Ground-state conditions on ⟨X⟩ for the mixed-field Ising antiferromagnet on the J₁–J₂ kagome lattice, J = (1, 0.6), g = 3, h = 3

Spins 1/2 with Pauli matrices X, Y, Z sit on the infinite J₁–J₂ kagome lattice. Its 2D cell has three sites (A1 to A3), and A2(1,−1) is A2 shifted by (1,−1) cells. Each cell's twelve bonds form two symmetry classes:
class 1, J₁ = 1: A1–A2, A1–A2(1,−1), A1–A3, A1–A3(0,−1), A2–A3, A2–A3(−1,0) (first neighbours, making a connected net)
class 2, J₂ = 0.6: A1–A2(1,0), A1–A2(0,−1), A1–A3(−1,0), A1–A3(1,−1), A2–A3(0,−1), A2–A3(−1,1) (second neighbours, making separate nets)
H = Σ J ZᵢZⱼ − h Σ Xᵢ − g Σ Zᵢ counts each bond once, with g = 3 and h = 3. Bound x, the mean of ⟨X⟩ over the sites, from both sides, for every periodic state that has the least energy per site, e.

Bounds and ranges are rounded outwards (lower ends down, upper ends up). Widths and percentages come from the printed numbers.

Let z₁, z₂ be the means of ⟨ZZ⟩ over each class, x that of ⟨X⟩ over the sites and m that of ⟨Z⟩ over the sites. Then e = 2z₁ + 1.2 z₂ − 3x − 3m. A ground state is stationary, ⟨[H, O]⟩ = 0 for any local O. It is also stable, ⟨P†[H, P]⟩ ≥ 0, as no local operator P can lower its energy (Bratteli–Kishimoto–Robinson). Both conditions are linear in the state, so they survive averaging over symmetries.

Call A1 site 0 and its neighbours A2, A3, A3(0,−1), A2(1,−1), A2(1,0), A2(0,−1), A3(−1,0), A3(1,−1) sites 1 to 8. Then
  [H, Z₀]/2i = 3Y₀
  [H, Y₀]/2i = 3X₀ − 3Z₀ − X₀Z₁ − X₀Z₂ − X₀Z₃ − X₀Z₄ − 0.6 X₀Z₅ − 0.6 X₀Z₆ − 0.6 X₀Z₇ − 0.6 X₀Z₈
For P = aZ₀ + ibY₀, stability reads a²(3x) + 2ab(3) + b²(3m + 3x − 4z₁ − 2.4 z₂) ≥ 0 for all real a and b. In particular a = ±b gives 6x + 3m − 4z₁ − 2.4 z₂ + 6 ≥ 0 and 6x + 3m − 4z₁ − 2.4 z₂ − 6 ≥ 0.
Stationarity of Y₀Z₁, with equivalent strings merged, is
  −x + 3⟨X₀Z₁⟩ + 3⟨Y₀Y₁⟩ − 3z₁ − ⟨X₀Z₁Z₂⟩ − ⟨X₀Z₁Z₃⟩ − ⟨X₀Z₁Z₄⟩ − 0.6 ⟨X₀Z₁Z₅⟩ − 0.6 ⟨X₀Z₁Z₆⟩ − 0.6 ⟨X₀Z₁Z₇⟩ − 0.6 ⟨X₀Z₁Z₈⟩ = 0.

Any state bounds e from above. These repeat a unit along the given cell vectors, perhaps with commuting or disjoint gates on top, so that interval arithmetic can evaluate them on the infinite lattice.
optimized unit | repeated by | e ≤
three unentangled spins | (1,0) (0,1) | −3.4747
three spins with 12 commuting gates exp(−iθSᶻSᶻ), one a bond, in local axes | (1,0) (0,1) | −3.6027
one 15-site cluster | (2,−3) (1,1) | −3.5739
two 12-site clusters joined by four 4-site gates | (2,0) (2,−4) | −3.6016

The matrix ⟨P†Q⟩ over any list of operators is positive semidefinite in every state. A ground state averaged over symmetries keeps its energy, so entries can be equated under translations and 12 point operations, and many vanish or coincide by spin symmetries and time reversal. Optimizing over the remaining entries, or moments, is a semidefinite program, whose dual certificate is verified in interval arithmetic. The list is centred on A1, with 1 included, and reach is the sum of an operator's sites' distances from the centre, in bonds. This positivity uses X, Y, Z to reach 2 (93); H's own bond strings to reach 2 (18); other Pauli strings on bonds to reach 1 (64). Stability uses X, Y, Z to reach 1 (27); bond strings to reach 1 (72). The equations come from those short products O of two listed operators whose commutator needs no new moment. Each row minimizes and maximizes x, and also e where no trial energy is assumed.
row | constraints | moments | equations | x | width, of the possible 2 | e | seconds for x
1 | positivity, and e at most the unentangled state's | 666 | 0 | 0.708 to 0.980 | 14% | ≥ −3.6224 | 1
2 | positivity, and e at most the best trial state's | 666 | 0 | 0.854 to 0.943 | 4.5% | ≥ −3.6224 | 1
3 | positivity and stationarity, with no trial state | 666 | 21 | −0.602 to 0.920 | 76% | −3.6224 to 6.6756 | 0.9
4 | row 3, and stability for P on one site | 666 | 21 | 0.799 to 0.920 | 6.1% | −3.6224 to −3.4755 | 1
5 | row 3, and stability for sums of one-site operators | 666 | 21 | 0.855 to 0.920 | 3.3% | −3.6224 to −3.5698 | 1
6 | row 5, with bond strings in those sums | 1317 | 96 | 0.891 to 0.920 | 1.5% | −3.6223 to −3.6042 | 5
7 | row 6 without stationarity | 1317 | 0 | 0.868 to 0.923 | 2.8% | −3.6224 to −3.5969 | 4
8 | row 6, and e at most the best trial state's | 1317 | 96 | 0.891 to 0.920 | 1.5% | ≥ −3.6223 | 4
9 | row 8 with longer lists | 2874 | 116 | 0.897 to 0.918 | 1.1% | ≥ −3.6203 | 42

Row 9 takes X, Y, Z to reach 3 (201); H's own bond strings to reach 3 (54); other Pauli strings on bonds to reach 2 (144) for positivity. The trial energy alone (row 2) leaves a window of 0.089, stability and stationarity alone (row 6) leave 0.029, and together (row 8) they leave 0.029. With no wavefunction at all, the conditions prove e ≤ −3.6042, which beats every trial state here.

The rows' certificates aren't printed. Row 9 gives the best lower bound on e, and row 6 the best upper one. So −3.6203 ≤ e ≤ −3.6042, which is 0.1295 to 0.1456 below the unentangled state's −3.4747. Diagonalizing 12 sites with periods (2,0) (0,2) gives an uncertified −3.6278, which the lower bound rules out for the infinite lattice.
The result is 0.897 ≤ x ≤ 0.918, from row 9. The unentangled state has 0.949, which is ruled out, and the best trial state has 0.926, which is ruled out. Row 8 also bounds other symmetry-averaged means:
mean | proved range
z₁ | −0.032 to −0.005
z₂ | −0.004 to 0.033
m | 0.286 to 0.294
ZZ on A1–A1(1,0) (2 steps apart) | 0.107 to 0.192
ZZ on A1–A1(0,1) (2 steps apart) | 0.105 to 0.185
ZZ on A1–A1(1,−2) (3 steps apart) | −0.016 to 0.215

At other fields, row 6 needs no trial state to give:
h | x | e | width of e's range, relative to its lower end
1 | 0.322 to 0.797 | −2.2327 to −1.7829 | 20%
2 | 0.664 to 0.883 | −2.7664 to −2.6843 | 3.0%
4 | 0.933 to 0.939 | −4.5466 to −4.5398 | 0.15%
5 | 0.949 to 0.952 | −5.4907 to −5.4873 | 0.062%
7 | 0.966 to 0.967 | −7.4099 to −7.4087 | 0.016%